Density-matrix bounds for H₂PF as the orbital space grows

The model geometry is Cs, with these bond lengths in Å: P–F 1.62; each P–H 1.44. Angles: H1–P–H2 91°, H1–P–F 98°. H(M) is the Coulomb Hamiltonian of 10 electrons in the 5 highest filled orbitals of restricted Hartree–Fock/cc-pVDZ and the first M − 5 of their MP2 natural virtual orbitals, with 8 inner orbitals (7 a′, 1 a″) kept full. This finite model is defined by its integrals in double precision, and its lower bounds say nothing about the continuum.

Orbitals (Cs labels; main atomic weights; outer means beyond the valence shells):
1 (a′): π(P–F); F 2p 78%, P 3p 13%
2 (a″): π(P–F); F 2p 83%, P 3p 11%
3 (a′): nonbonding; F 2p 71%, H 1s 10%
4 (a″): mixed; H 1s 50%, P 3p 33%
5 (a′): on P; P 3p 63%, P 3s 17%
6 (a″): σ*(P–H); P 3p 46%, H 1s 32%, non-valence 20%
7 (a′): σ*(P–F); P 3p 54%, F 2p 10%, non-valence 29%
8 (a′): outer F p
9 (a″): outer
10 (a′): partly outer
11 (a′): outer

E(M) is its lowest singlet eigenvalue, in millihartree (mEh) from the Hartree–Fock determinant Φ, at −441.3414 hartree. How tight are the lower bounds at M = 7, 8, 9, 10 and 11, and does a bound for one space hold in the next?

Energy bounds are rounded outwards (lower ones down, upper ones up), and the tabulated MP2, CCSD and CCSD(T) energies towards E. The gaps and percentages that follow come from the printed numbers.

⟨H⟩ is linear in the one- and two-electron density matrices (the moments), so its minimum under conditions that every state obeys is a lower bound, here certified in interval arithmetic. The minimizing moments are called the optimum. With annihilators a, occupations n = a†a and their total N, ⟨B†B⟩ ≥ 0 for any linear combination B of monomials aa (D), a†a† (Q) or a†a (G). For aaa (T1) or a†aa (T2), the three-electron terms cancel in ⟨B†B + BB†⟩ ≥ 0. The moments are spin-invariant, and obey the sum rules ⟨X(N − 10)⟩ = ⟨XS_z⟩ = 0 for X = 1 or a†a.

The MP2 occupations of orbitals 6 to 11 are 0.021, 0.020, 0.016, 0.013, 0.0091, 0.0073. Full CI gives the trial states Ψ, which are numerically exact.
M | determinants | totally symmetric singlet functions | distinct moments | E ≤
7 | C(7,5)² = 441 | 104 | 353 | −26.8597
8 | C(8,5)² = 3,136 | 606 | 583 | −57.4692
9 | C(9,5)² = 15,876 | 2,676 | 906 | −84.743
10 | C(10,5)² = 63,504 | 9,772 | 1,358 | −100.81
11 | C(11,5)² = 213,444 | 30,632 | 1,969 | −113.04

Lower bounds, each with its gap over the correlation energy −E(M) and its seconds (– was not run):
M | DQ | DQG | DQG+T1 | DQG+T1+T2
7 | −71.2 (165%, 0.04) | −27.856 (3.7%, 0.09) | −27.547 (2.6%, 0.2) | −26.8705 (0.040%, 1.4)
8 | −321 (459%, 0.1) | −61.78 (7.5%, 0.2) | −59.88 (4.2%, 0.5) | −57.6041 (0.23%, 4.4)
9 | −540 (537%, 0.3) | −94.55 (12%, 0.6) | −88.66 (4.6%, 1.3) | −84.972 (0.27%, 13)
10 | −908 (801%, 0.8) | −116.63 (16%, 1.2) | −106.06 (5.2%, 3.1) | –
11 | −1110 (882%, 2.1) | −132.84 (18%, 3.4) | −120.60 (6.7%, 7.9) | –

At M = 7 (moments are uncertified), the DQG optimum violates T1, for example on orbitals 2 [π(P–F)], 4 [mixed], 5 [on P] and 6 [σ*(P–H)]. Take B₁ = a₄↓a₄↑a₂↑, B₂ = a₅↓a₅↑a₂↑ and B₃ = a₆↓a₆↑a₂↑ (braces are anticommutators).
rounded mean of | Ψ | DQG
{B₁†, B₁} = n₂↑n₄↑n₄↓ + (1−n₂↑)(1−n₄↑)(1−n₄↓) = 1 − n₂↑ − n₄↑ − n₄↓ + n₂↑n₄↑ + n₂↑n₄↓ + n₄↑n₄↓ | 0.99400 | 0.99362
{B₂†, B₂} = n₂↑n₅↑n₅↓ + (1−n₂↑)(1−n₅↑)(1−n₅↓) | 0.99221 | 0.99297
{B₃†, B₃} = n₂↑n₆↑n₆↓ + (1−n₂↑)(1−n₆↑)(1−n₆↓) | 0.00310 | 0.00300
{B₁†, B₂} = [n₂↑ + (1−n₂↑)]a†₄↑a†₄↓a₅↓a₅↑ = a†₄↑a†₄↓a₅↓a₅↑ | 0.00149 | 0.00171
{B₁†, B₃} = [n₂↑ + (1−n₂↑)]a†₄↑a†₄↓a₆↓a₆↑ = a†₄↑a†₄↓a₆↓a₆↑ | −0.03823 | −0.04006
{B₂†, B₃} = [n₂↑ + (1−n₂↑)]a†₅↑a†₅↓a₆↓a₆↑ = a†₅↑a†₅↓a₆↓a₆↑ | −0.03594 | −0.03825
For B = B₁ + B₂ + 24B₃, the last column gives ⟨B†B + BB†⟩ = 0.99362 + 0.99297 + 576×0.00300 + 2×0.00171 − 48×0.04006 − 48×0.03825 = −0.04087, against 0.21463 in Ψ. Alone, this 3×3 block gives E ≥ −27.854, closing 0.2% of the gap.

At M = 7, the DQG optimum violates T2, for example on orbitals 1 [π(P–F)], 3 [nonbonding], 5 [on P] and 7 [σ*(P–F)]. Take B₁ = a†₅↓a₇↑a₃↑, B₂ = a†₅↓a₇↑a₁↑ and B₃ = a†₅↓a₇↑a₅↑.
rounded mean of | Ψ | DQG
{B₁†, B₁} = n₃↑(1−n₅↓)n₇↑ + (1−n₃↑)n₅↓(1−n₇↑) = n₅↓ − n₃↑n₅↓ + n₃↑n₇↑ − n₅↓n₇↑ | 0.00139 | 0.00209
{B₂†, B₂} = n₁↑(1−n₅↓)n₇↑ + (1−n₁↑)n₅↓(1−n₇↑) | 0.00137 | 0.00196
{B₃†, B₃} = n₅↑(1−n₅↓)n₇↑ + (1−n₅↑)n₅↓(1−n₇↑) | 0.00066 | 0.00035
{B₁†, B₂} = [(1−n₅↓)n₇↑ − n₅↓(1−n₇↑)]a†₃↑a₁↑ = −(n₅↓ − n₇↑)a†₃↑a₁↑ | −0.00024 | −0.00036
{B₁†, B₃} = [(1−n₅↓)n₇↑ − n₅↓(1−n₇↑)]a†₃↑a₅↑ = −(n₅↓ − n₇↑)a†₃↑a₅↑ | −0.00054 | −0.00072
{B₂†, B₃} = [(1−n₅↓)n₇↑ − n₅↓(1−n₇↑)]a†₁↑a₅↑ = −(n₅↓ − n₇↑)a†₁↑a₅↑ | −0.00060 | −0.00071
For B = B₁ + B₂ + 2B₃, the last column gives ⟨B†B + BB†⟩ = 0.00209 + 0.00196 + 4×0.00035 − 2×0.00036 − 4×0.00072 − 4×0.00071 = −0.00099, against 0.00036 in Ψ. Alone, this 3×3 block gives E ≥ −27.824, closing 3.2% of the gap.

At M = 8, the DQG optimum violates T1, for example on orbitals 1 [π(P–F)], 3 [nonbonding], 5 [on P], 7 [σ*(P–F)] and 8 [outer F p]. Take B₁ = a₇↑a₅↑a₃↑ and B₂ = a₈↑a₃↑a₁↑.
rounded mean of | Ψ | DQG
{B₁†, B₁} = n₃↑n₅↑n₇↑ + (1−n₃↑)(1−n₅↑)(1−n₇↑) = 1 − n₃↑ − n₅↑ − n₇↑ + n₃↑n₅↑ + n₃↑n₇↑ + n₅↑n₇↑ | 0.00451 | 0.00438
{B₂†, B₂} = n₁↑n₃↑n₈↑ + (1−n₁↑)(1−n₃↑)(1−n₈↑) | 0.00050 | −0.00013
{B₁†, B₂} = −[n₃↑ + (1−n₃↑)]a†₅↑a†₇↑a₈↑a₁↑ = −a†₅↑a†₇↑a₈↑a₁↑ | −0.00105 | −0.00137
The last column's −0.00013 for B₂ is already impossible, and the cross term makes it worse. For B = B₁ + 2B₂, ⟨B†B + BB†⟩ = 0.00438 − 4×0.00013 − 4×0.00137 = −0.00162, against 0.00231 in Ψ. Alone, this 2×2 block gives E ≥ −61.69, closing 2.1% of the gap.

At M = 8, the DQG optimum violates T2, for example on orbitals 2 [π(P–F)], 5 [on P] and 6 [σ*(P–H)]. Take B₁ = a†₆↓a₅↓a₂↑ and B₂ = a†₅↑a₆↑a₂↑.
rounded mean of | Ψ | DQG
{B₁†, B₁} = n₂↑n₅↓(1−n₆↓) + (1−n₂↑)(1−n₅↓)n₆↓ = n₆↓ + n₂↑n₅↓ − n₂↑n₆↓ − n₅↓n₆↓ | 0.98584 | 0.98750
{B₂†, B₂} = n₂↑(1−n₅↑)n₆↑ + (1−n₂↑)n₅↑(1−n₆↑) | 0.00169 | 0.00167
{B₁†, B₂} = [n₂↑ + (1−n₂↑)]a†₅↑a†₅↓a₆↓a₆↑ = a†₅↑a†₅↓a₆↓a₆↑ | −0.03584 | −0.04414
In the last column the cross term's size exceeds the Cauchy–Schwarz limit √(0.98750×0.00167) = 0.04061. For B = B₁ + 18B₂, ⟨B†B + BB†⟩ = 0.98750 + 324×0.00167 − 36×0.04414 = −0.06046, against 0.24316 in Ψ. Alone, this 2×2 block gains next to nothing.

The best bounds enclose the fall in E at each step. The last two columns name the first trial state that lies below the smaller space's lower bound.
step | at least | at most | undercuts DQG | undercuts DQ
7 → 8 | −26.8705 − (−57.4692) = 30.5987 | −26.8597 − (−57.6041) = 30.7444 | M = 8 | M = 9
8 → 9 | −57.6041 − (−84.743) = 27.1389 | −57.4692 − (−84.972) = 27.5028 | M = 9 | none here
9 → 10 | −84.972 − (−100.81) = 15.838 | −84.743 − (−106.06) = 21.317 | M = 10 | none here
10 → 11 | −106.06 − (−113.04) = 6.98 | −100.81 − (−120.60) = 19.79 | none here | none here
So a bound does not carry over: the best one for M = 7, 8, 9 or 10 is provably false in the next space.

Floating-point approximations, and the side of E(M) on which the bounds put them:
M | MP2 | CCSD | CCSD(T)
7 | −21.9 above | −26.31 above | −26.789 above
8 | −52.5 above | −56.33 above | −57.4532 above
9 | −78.2 above | −83.80 above | −84.574 above
10 | −90.6 above | −99.76 above | −100.58 above
11 | −100.8 above | −111.81 above | −112.74 above
With all 29 virtual orbitals, MP2 gives −197.2.